N-representability conditions along a potential curve: starting from 4 electrons in 5 orbitals of the molecule [AlH2][Mg][Cl]

We compare three geometries.
A. The molecule AlClH₂Mg (SMILES [AlH2][Mg][Cl]). Bond lengths in Å: Al–Mg 2.58; Al–H5 1.58.
B. The molecule AlClH₂Mg, with its Al–H5 bond stretched from 1.58 to 2.35 Å. Bond lengths in Å: Al–Mg 2.58.
C. The molecule AlClH₂Mg, with its Al–H5 bond stretched from 1.58 to 3.25 Å. Bond lengths in Å: Al–Mg 2.58.

We keep 4 electrons in 5 localized RHF/6-31G* orbitals, and freeze the other 40. Filled in the mean field: 1 = σ(Al–Mg), 2 = σ(Al–H5). Empty: 3 = p(Al), 4 = σ*(Al–H5), 5 = σ*(Al–Mg).

H = Σ h_pq E_pq + ½ Σ (pq|rs)(E_pq E_rs − δ_qr E_ps), where E_pq = a_p†a_q + b_p†b_q, and a and b annihilate up and down electrons. Our bounds are for this finite model, defined by these rounded integrals, with h_pq = h_qp, (pq|rs) = (qp|rs) = (rs|pq) and all others zero. Repulsion integrals under 10 were replaced by their mean field. All energies are in millihartree. H leaves out the nuclear repulsion and the frozen electrons' energy, which change with the geometry, so only the gaps can be compared between geometries. Each integral is given at A/B/C.
h11 = −1232/−1217/−1184, h22 = −1459/−1177/−982, h33 = −992/−926/−884, h44 = −864/−925/−894, h55 = −758/−713/−676, h12 = −77/−62/−24, h14 = −69/−42/−23, h15 = −116/−94/−78, h24 = 52/12/−3, h25 = −42/−27/−15, h45 = −67/−51/−62
(11|11) = 388/391/390, (11|22) = 224/198/176, (11|33) = 270/278/284, (11|44) = 248/240/237, (11|55) = 311/314/312, (22|22) = 545/432/372, (22|33) = 280/231/192, (22|44) = 462/386/318, (22|55) = 229/191/163, (33|33) = 322/322/322, (33|44) = 287/265/249, (33|55) = 251/248/245, (44|44) = 434/384/327, (44|55) = 241/222/210, (55|55) = 276/277/275
(12|12) = 0/0/11, (13|13) = 28/33/37, (14|14) = 18/20/25, (15|15) = 53/54/53, (23|23) = 18/11/0, (24|24) = 112/114/113, (25|25) = 10/0/0, (34|34) = 23/18/16, (35|35) = 14/15/14, (45|45) = 13/12/11
(11|12) = 0/0/−14, (11|14) = 0/−13/−16, (11|15) = 24/30/34, (11|24) = 29/45/56, (11|25) = 21/20/21, (11|45) = 13/0/0, (22|12) = 16/22/19, (22|14) = 34/28/20, (22|15) = 46/32/22, (22|24) = −109/−90/−94, (22|25) = 0/−12/−18, (22|45) = 0/0/10, (33|12) = 11/10/0, (33|14) = 10/0/0, (33|15) = 52/52/52, (33|24) = 26/45/56, (44|12) = 11/18/16, (44|14) = 23/20/16, (44|15) = 49/44/42, (44|24) = −90/−55/−29, (55|15) = 22/19/16, (55|24) = 22/37/44, (55|25) = 13/14/17
(12|14) = 0/12/15, (12|15) = 0/0/10, (13|23) = 12/10/0, (13|34) = 14/11/0, (13|35) = 16/18/19, (14|45) = 10/10/11, (15|24) = 0/13/14, (23|34) = 18/13/10, (24|25) = 0/0/13

We want one set of conditions that bounds the energy E of the lowest singlet well at all three geometries. Which are needed where? The variational 2-RDM (two-electron reduced density matrix) lower bound, or bootstrap, is a semidefinite program. Its unknowns are the one- and two-body moments (expectation values), and it minimizes ⟨H⟩ under conditions that the true state meets. The moments that it finds, the minimizer, need not be those of any state. They can be taken real, and averaged over spin rotations and the changes of orbitals' signs that leave H unchanged. We start with the sum rules ⟨N⟩ = 4, ⟨E_pq N⟩ = 4⟨E_pq⟩ and ⟨S²⟩ = 0, and with ⟨O†O⟩ ≥ 0 for every O that removes two electrons (the P condition), adds two (Q) or moves one (G). At each step we try further conditions, going on to larger ones, up to a limit, if none gains much. We shortlist them by their results, and from that list keep the cheapest that lowers the largest gap at least three quarters as much as the best.

For orbital 1, say, α1 = a1†a1, β1 = b1†b1, α1′ = 1 − α1, n1 = E11, m1 = 2 − n1, S1 is its spin, and z1, s1 and d1 project on zero, single and double occupation. Numbers are computed in floating point unless they are called proved. Proved bounds are rounded outwards. Unproved energies and gains can be off by 1 in their last digit, as we round them so that they add up. Working uses the printed numbers, an expectation value given without working uses the unrounded moments, and a 0 may be a small number rounded.

The upper bounds come from trial states. Their main configurations are given as the number of electrons in each orbital, with their weights rounded down.
At A, the lowest singlet eigenvector is at −3569.574, with 22000 98.3%, 20020 0.94%, 02002 0.39%, 02200 0.17%, 11200 0.07%, 20200 0.02%.
At B, the lowest singlet eigenvector is at −3201.233, with 22000 95.5%, 20020 3.5%, 02002 0.35%, 02200 0.22%, 11200 0.08%, 21010 0.06%.
At C, the lowest singlet eigenvector is at −2934.580, with 22000 86.9%, 20020 10.0%, 21010 1.1%, 20011 0.74%, 02002 0.29%, 02200 0.28%.

Step 1. P, Q and G leave gaps of 0.778, 1.093 and 1.315.

We look at A. We show a few of the moments, rounded, in units of 10⁻⁴. We mostly pick ones that differ a lot from the trial state's, or that a test below depends on.
moment | meaning | trial state | minimizer
m1m2 | holes in σ(Al–Mg) times holes in σ(Al–H5) | 13 | 161
m1n4 | holes in σ(Al–Mg) times electrons in σ*(Al–H5) | 11 | 130
m2n3 | holes in σ(Al–H5) times electrons in p(Al) | 28 | 132
n3n4 | electrons in p(Al) times electrons in σ*(Al–H5) | 2 | 99
E21² | a pair from σ(Al–Mg) to σ(Al–H5) | 45 | 77
E42² | a pair from σ(Al–H5) to σ*(Al–H5) | −1939 | −1966
E51² | a pair from σ(Al–Mg) to σ*(Al–Mg) | −1267 | −1318
Against the trial state, the minimizer changes the terms of H that move no electrons by +1.37. Among the others, it saves most on moving a pair from σ(Al–H5) to σ*(Al–H5) (−0.30), then a pair from σ(Al–Mg) to σ*(Al–Mg) (−0.27), then a pair from σ(Al–Mg) to σ*(Al–H5) (−0.25).
With K = n3 + n4 + n5 electrons excited, ⟨K(K − 1)⟩/⟨K⟩ would be 1 for double excitations alone. It is 1.02 in the trial state and 1.80 in the minimizer, whose excitations come in larger bunches.

To find the numbered tests, we scan thousands of simple inequalities at the minimizer, and pick a few that it breaks, favouring short ones with a large estimated gain. For contrast, we sometimes add one that it meets.

Erdahl's T2 condition is ⟨O†O + OO†⟩ ≥ 0 for any sum O of products of a creator followed by two annihilators. The three-body terms cancel.
(1) This tests the amplitude for moving a pair from σ(Al–Mg) to σ(Al–H5) with the T2 operators u = b1†a2a4, v = b1†a1a2 and w = b2†a1a4, writing (u,v) for ⟨u†v + vu†⟩.
(u,u) = ⟨β1′α2α4 + β1α2′α4′⟩ = ⟨α2′ − β1′α2′ + β1′α4 − α2′α4⟩ = 110 − 43 + 32 − 102 = −3, which is already impossible
(v,v) = ⟨α1β1′α2 + α1′β1α2′⟩ = ⟨β1′ − α1′β1′ + α1′α2′ − β1′α2′⟩ = 78 − 72 + 38 − 43 = 1
(w,w) = ⟨α1β2′α4 + α1′β2α4′⟩ = ⟨α1′ − α1′β2′ − α1′α4 + β2′α4⟩ = 78 − 43 − 33 + 102 = 104
(u,v) = ⟨−a4†a1β1′ + a4†a1α2′⟩ = −(−4) + 5 = 9
(u,w) = ⟨−a2†b2†b1a1⟩ = −39
(v,w) = ⟨−a4†b1†b2a2⟩ = −7
For O = 3u − v + w, (O,O) = 9(−3) + 1 + 104 − 6(9) + 6(−39) − 2(−7) = −196, which is impossible. The trial state gives 65. Mixing in 196/261 ≈ 75% of the trial state would repair it, so alone it can close at most that much of the gap.

We look at B. The unit is now 10⁻⁵.
moment | meaning | trial state | minimizer
z1 | σ(Al–Mg) empty | 642 | 816
m1m2 | holes in σ(Al–Mg) times holes in σ(Al–H5) | 274 | 2131
m1n4 | holes in σ(Al–Mg) times electrons in σ*(Al–H5) | 297 | 1679
E41² | a pair from σ(Al–Mg) to σ*(Al–H5) | −3195 | −6146
E51² | a pair from σ(Al–Mg) to σ*(Al–Mg) | −12139 | −13125
Against the trial state, the minimizer changes the terms of H that move no electrons by +1.77. Among the others, it saves most on moving a pair from σ(Al–Mg) to σ*(Al–H5) (−0.59), then a pair from σ(Al–Mg) to σ*(Al–Mg) (−0.53), then two electrons from σ(Al–Mg) and σ(Al–H5) to σ*(Al–H5) and σ*(Al–Mg) (−0.36).
⟨K(K − 1)⟩/⟨K⟩ is 1.41, against 1.02 in the trial state.

(2) This tests the amplitude for moving an electron from σ(Al–Mg) to σ*(Al–H5) with the T2 operators u = b1†a2a4, v = b1†a1a2 and w = b2†a1a4.
(u,u) = ⟨β1′α2α4 + β1α2′α4′⟩ = ⟨α2′ − β1′α2′ + β1′α4 − α2′α4⟩ = 3874 − 546 + 415 − 3711 = 32
(v,v) = ⟨α1β1′α2 + α1′β1α2′⟩ = ⟨β1′ − α1′β1′ + α1′α2′ − β1′α2′⟩ = 867 − 816 + 519 − 546 = 24
(w,w) = ⟨α1β2′α4 + α1′β2α4′⟩ = ⟨α1′ − α1′β2′ − α1′α4 + β2′α4⟩ = 867 − 546 − 425 + 3668 = 3564
(u,v) = ⟨−a4†a1β1′ + a4†a1α2′⟩ = −(−41) + 85 = 126
(u,w) = ⟨−a2†b2†b1a1⟩ = −616
(v,w) = ⟨−a4†b1†b2a2⟩ = −103
For O = 8u − 6v + w, (O,O) = 64(32) + 36(24) + 3564 − 96(126) + 16(−616) − 12(−103) = −14240, which is impossible. The trial state gives 2234.

(3) Let T = S2 + S3 + S5, the spin of σ(Al–H5), p(Al) and σ*(Al–Mg), and X = s2 − s3 − s5. If just 2 is singly occupied, X = 1 and a spin is left over, so T² ≥ ¾. Otherwise X ≤ 0. So T² ≥ ¾X.
⟨T² − ¾X⟩ = ⟨(3/2) s3 + (3/2) s5 + 2 S2·S3 + 2 S2·S5 + 2 S3·S5⟩ = (3/2)(11) + (3/2)(151) + 2(−28) + 2(−98) + 2(17) = 25, so it holds. The trial state gives 117.

We look at C. The unit is now 10⁻⁴.
moment | meaning | trial state | minimizer
z1 | σ(Al–Mg) empty | 70 | 92
m1m2 | holes in σ(Al–Mg) times holes in σ(Al–H5) | 46 | 272
m1n4 | holes in σ(Al–Mg) times electrons in σ*(Al–H5) | 56 | 220
n3n5 | electrons in p(Al) times electrons in σ*(Al–Mg) | 2 | 53
E41² | a pair from σ(Al–Mg) to σ*(Al–H5) | −319 | −612
Against the trial state, the minimizer changes the terms of H that move no electrons by +1.67. Among the others, it saves most on moving a pair from σ(Al–Mg) to σ*(Al–H5) (−0.73), then two electrons from σ(Al–Mg) and σ(Al–H5) to σ*(Al–H5) and σ*(Al–Mg) (−0.71), then a pair from σ(Al–Mg) to p(Al) (−0.58).
⟨K(K − 1)⟩/⟨K⟩ is 1.15, against 0.97 in the trial state.

(4) An orbital that is empty or doubly occupied acts as a spin ½ (Anderson's pseudospin), which adding a pair flips. W = ¼[(n3 − 1)(n5 − 1) + (E35² + E53²)] is a product of the pseudospins of p(Al) and σ*(Al–Mg). It is ¼ or −¾ if neither is singly occupied, and otherwise 0. So W ≤ ¼(1 − s5).
⟨¼(1 − s5) − W⟩ = ⟨¼ n3 + ½ d5 − ¼ n3n5 − ½ E53²⟩ = ¼(103) + ½(43) − ¼(53) − ½(78) = −5, which is impossible. The trial state gives 1.1.

(5) This tests the amplitude for moving an electron from σ(Al–Mg) to σ*(Al–H5) with the T2 operators u = b1†a1a2, v = b1†a2a4 and w = b4†a1a4.
(u,u) = ⟨α1β1′α2 + α1′β1α2′⟩ = ⟨β1′ − α1′β1′ + α1′α2′ − β1′α2′⟩ = 95 − 92 + 67 − 69 = 1
(v,v) = ⟨β1′α2α4 + β1α2′α4′⟩ = ⟨α2′ − β1′α2′ + β1′α4 − α2′α4⟩ = 1181 − 69 + 55 − 1116 = 51
(w,w) = ⟨α1α4β4′ + α1′α4′β4⟩ = ⟨α4 − α1′α4 + α1′β4 − α4β4⟩ = 1116 − 54 + 55 − 1015 = 102
(u,v) = ⟨−a4†a1β1′ + a4†a1α2′⟩ = −(−2) + 24 = 26
(u,w) = ⟨−a2†b4†b1a4⟩ = 20
(v,w) = ⟨−a2†b4†b1a1⟩ = −23
For O = 5u − 2v − w, (O,O) = 25(1) + 4(51) + 102 − 20(26) − 10(20) + 4(−23) = −481, which is impossible. The trial state gives 80.

T1 is like T2, but for products of three annihilators. T2′ extends T2 by letting each of its two squares add its own single annihilators, on any of the same orbitals, to O. Braces limit O to some orbitals. Three sets in braces give the orbitals for each of O's three factors. Doublet or quartet limits O to that spin. We can ask that a few orbitals have a positive reduced density matrix, with only the electron numbers and spins that the other orbitals can complete. Its higher moments are new unknowns, shared with any other condition on those orbitals.
A condition's cost is its number of Lagrange multipliers: one for an equation or inequality, and r(r + 1)/2 for each spin block with r rows, which makes 1000 for P, Q and G. Its gain is the rise in the bound when we add it and solve again.
To search for good orbitals for a type of condition, we estimate the gains of many choices at one geometry, solve with up to three of the most promising, and list the best at that geometry. Other candidates may just take the orbitals of a numbered test. In all we solve with 29 conditions, and list 15.
condition | cost | gain at A | gain at B | gain at C | largest gap
(1) alone | 1 | 0.285 | 0.006 | 0.000 | 1.315
(2) alone | 1 | 0.201 | 0.180 | 0.000 | 1.315
(5) alone | 1 | 0.044 | 0.071 | 0.183 | 1.132
(1) with any coefficients | 6 | 0.322 | 0.183 | 0.098 | 1.217
(2) with any coefficients | 6 | 0.322 | 0.183 | 0.098 | 1.217
quartet T1 on {1,2,3,4} | 10 | 0.000 | 0.000 | 0.000 | 1.315
density matrix of {3,5} | 15 | 0.000 | 0.003 | 0.014 | 1.301
density matrix of {2,5} | 15 | 0.000 | 0.012 | 0.015 | 1.300
doublet T2 on {1}†{1,2}{2,4} | 28 | 0.075 | 0.035 | 0.140 | 1.175
T1 on {2,4,5} | 37 | 0.008 | 0.011 | 0.111 | 1.204
quartet T2 on {1,2,4} | 45 | 0.488 | 0.268 | 0.267 | 1.048
doublet T1 on {4}{1,2,5}{1,2,5} | 45 | 0.176 | 0.168 | 0.120 | 1.195
quartet T2 on {1,4}†{1,4,5}{2,4,5} | 78 | 0.208 | 0.390 | 0.520 | 0.795
T2′ on {2,5} | 81 | 0.000 | 0.012 | 0.015 | 1.300
doublet T1 on {1,2}{2,4}{1,4,5} | 120 | 0.190 | 0.177 | 0.286 | 1.029
We keep quartet T2 on {1,4}†{1,4,5}{2,4,5}, and the gaps become 0.570, 0.703 and 0.795.

Step 2. The largest gap is at C.
moment | meaning | trial state | minimizer
d3 | p(Al) doubly occupied | 34 | 43
m1m2 | holes in σ(Al–Mg) times holes in σ(Al–H5) | 46 | 270
m2n3 | holes in σ(Al–H5) times electrons in p(Al) | 19 | 190
S2·S3 | spin correlation of σ(Al–H5) and p(Al) | 0 | −17
E42 | an electron from σ(Al–H5) to σ*(Al–H5) | 912 | 888
⟨K(K − 1)⟩/⟨K⟩ is 1.14, against 0.97 in the trial state.

(6) This tests the amplitude for moving an electron from σ(Al–H5) to σ*(Al–H5) with the T2 operators u = b3†a2a3, v = b3†a3a4 and w = b1†a1a2.
(u,u) = ⟨α2α3β3′ + α2′α3′β3⟩ = ⟨α3 − α2′α3 + α2′β3 − α3β3⟩ = 56 − 53 + 42 − 43 = 2
(v,v) = ⟨α3β3′α4 + α3′β3α4′⟩ = ⟨β3 − α3β3 + α3α4 − β3α4⟩ = 56 − 43 + 32 − 33 = 12
(w,w) = ⟨α1β1′α2 + α1′β1α2′⟩ = ⟨β1′ − α1′β1′ + α1′α2′ − β1′α2′⟩ = 87 − 81 + 69 − 66 = 9
(u,v) = ⟨−a4†a2α3 + a4†a2β3⟩ = −(−2) + (−16) = −14
(u,w) = ⟨a1†b3†b1a3⟩ = 3
(v,w) = 0
For O = 3u + 2v − w, (O,O) = 9(2) + 4(12) + 9 + 12(−14) − 6(3) − 4(0) = −111, which is impossible. The trial state gives 5.8.

We solve with 21 conditions, and list 10.
condition | cost | gain at A | gain at B | gain at C | largest gap
(6) alone | 1 | 0.002 | 0.041 | 0.023 | 0.772
quartet T2 on {2,4,5} | 45 | 0.061 | 0.175 | 0.121 | 0.674
quartet T1 | 55 | 0.000 | 0.000 | 0.000 | 0.795
density matrix of {1,2,4} | 91 | 0.412 | 0.304 | 0.361 | 0.434
doublet T2 on {1,5}†{1,2}{2,4} | 105 | 0.000 | 0.000 | 0.038 | 0.757
(6) for every choice of orbitals | 120 | 0.011 | 0.079 | 0.023 | 0.772
T1 on {1,2,4,5} | 220 | 0.147 | 0.183 | 0.286 | 0.520
density matrices of {1,2,5}, {2,3,4} and {2,4,5} | 273 | 0.458 | 0.418 | 0.440 | 0.355
T2′ on {2,4}†{1}{1,2,4,5} | 274 | 0.088 | 0.028 | 0.060 | 0.735
quartet T2 on {1,2,4,5} | 300 | 0.481 | 0.572 | 0.523 | 0.272
We keep the density matrices of {1,2,5}, {2,3,4} and {2,4,5}, and the gaps become 0.112, 0.285 and 0.355.

Step 3. The largest gap is at C.
moment | meaning | trial state | minimizer
n3 | electrons in p(Al) | 68 | 91
m1m2 | holes in σ(Al–Mg) times holes in σ(Al–H5) | 46 | 89
m2n3 | holes in σ(Al–H5) times electrons in p(Al) | 19 | 71
E51 | an electron from σ(Al–Mg) to σ*(Al–Mg) | −241 | −242
E51E42 | electrons from σ(Al–Mg) to σ*(Al–Mg) and from σ(Al–H5) to σ*(Al–H5) | −440 | −554

We solve with 13 conditions, and list 6.
condition | cost | gain at A | gain at B | gain at C | largest gap
density matrix of {1,2,4} | 91 | 0.051 | 0.047 | 0.111 | 0.244
doublet T2 on {1,2,4,5}†{4}{1,2,4} | 210 | 0.006 | 0.009 | 0.000 | 0.355
doublet T1 on {1,2,4,5} | 210 | 0.005 | 0.009 | 0.045 | 0.310
density matrices of {1,2,4}, {2,3,5} and {3,4,5} | 273 | 0.054 | 0.071 | 0.135 | 0.220
quartet T2 on {1,2,4,5} | 300 | 0.061 | 0.187 | 0.187 | 0.168
doublet T2 on {1,2,4}†{2,4}{2,4,5} | 300 | 0.000 | 0.002 | 0.044 | 0.311
We keep quartet T2 on {1,2,4,5}, and the gaps become 0.051, 0.098 and 0.168.

Step 4. The largest gap is at C. The unit is now 10⁻⁵.
moment | meaning | trial state | minimizer
m2n3 | holes in σ(Al–H5) times electrons in p(Al) | 189 | 465
n3n5 | electrons in p(Al) times electrons in σ*(Al–Mg) | 17 | 184
S2·S3 | spin correlation of σ(Al–H5) and p(Al) | 0 | −48
E51 | an electron from σ(Al–Mg) to σ*(Al–Mg) | −2411 | −2347
E31² | a pair from σ(Al–Mg) to p(Al) | −11453 | −11760

We solve with 6 conditions, and list 4.
condition | cost | gain at A | gain at B | gain at C | largest gap
quartet T1 | 55 | 0.000 | 0.000 | 0.000 | 0.168
density matrix of {1,2,4} | 91 | 0.015 | 0.018 | 0.062 | 0.106
density matrices of {1,2,3}, {1,2,4} and {1,3,4} | 273 | 0.017 | 0.020 | 0.077 | 0.091
doublet T2 on {1,2,4}†{2,4}{2,4,5} | 300 | 0.000 | 0.000 | 0.005 | 0.163
We keep the density matrix of {1,2,4}, and the gaps become 0.036, 0.080 and 0.106.

The non-parallelity error, the largest gap less the smallest, has gone from 0.537 to 0.070. For comparison, P, Q and G would leave 0.111, 0.190 and 0.293 with all of T1 at a cost of 875, or 0.002, 0.001 and 0.002 with all of T2′ at a cost of 10455.

For the conditions that we kept, the Lagrange multipliers write H as a constant plus terms with nonnegative expectation values (a sum-of-squares certificate, too long to print). Rounding them and the trial states, checking in exact arithmetic and rounding the result outwards proves −3569.610 ≤ E(A) ≤ −3569.573, −3201.314 ≤ E(B) ≤ −3201.233 and −2934.686 ≤ E(C) ≤ −2934.579.
Evaluating the certificate in the trial state shows where the remaining gap at C is, rounded so as to add up: 0.015 in P, 0.029 in Q, 0.013 in G, 0.008 in the density matrices of {1,2,5}, {2,3,4} and {2,4,5}, 0.033 in quartet T2 on {1,2,4,5} and 0.008 in the density matrix of {1,2,4}. The other condition has under 0.001.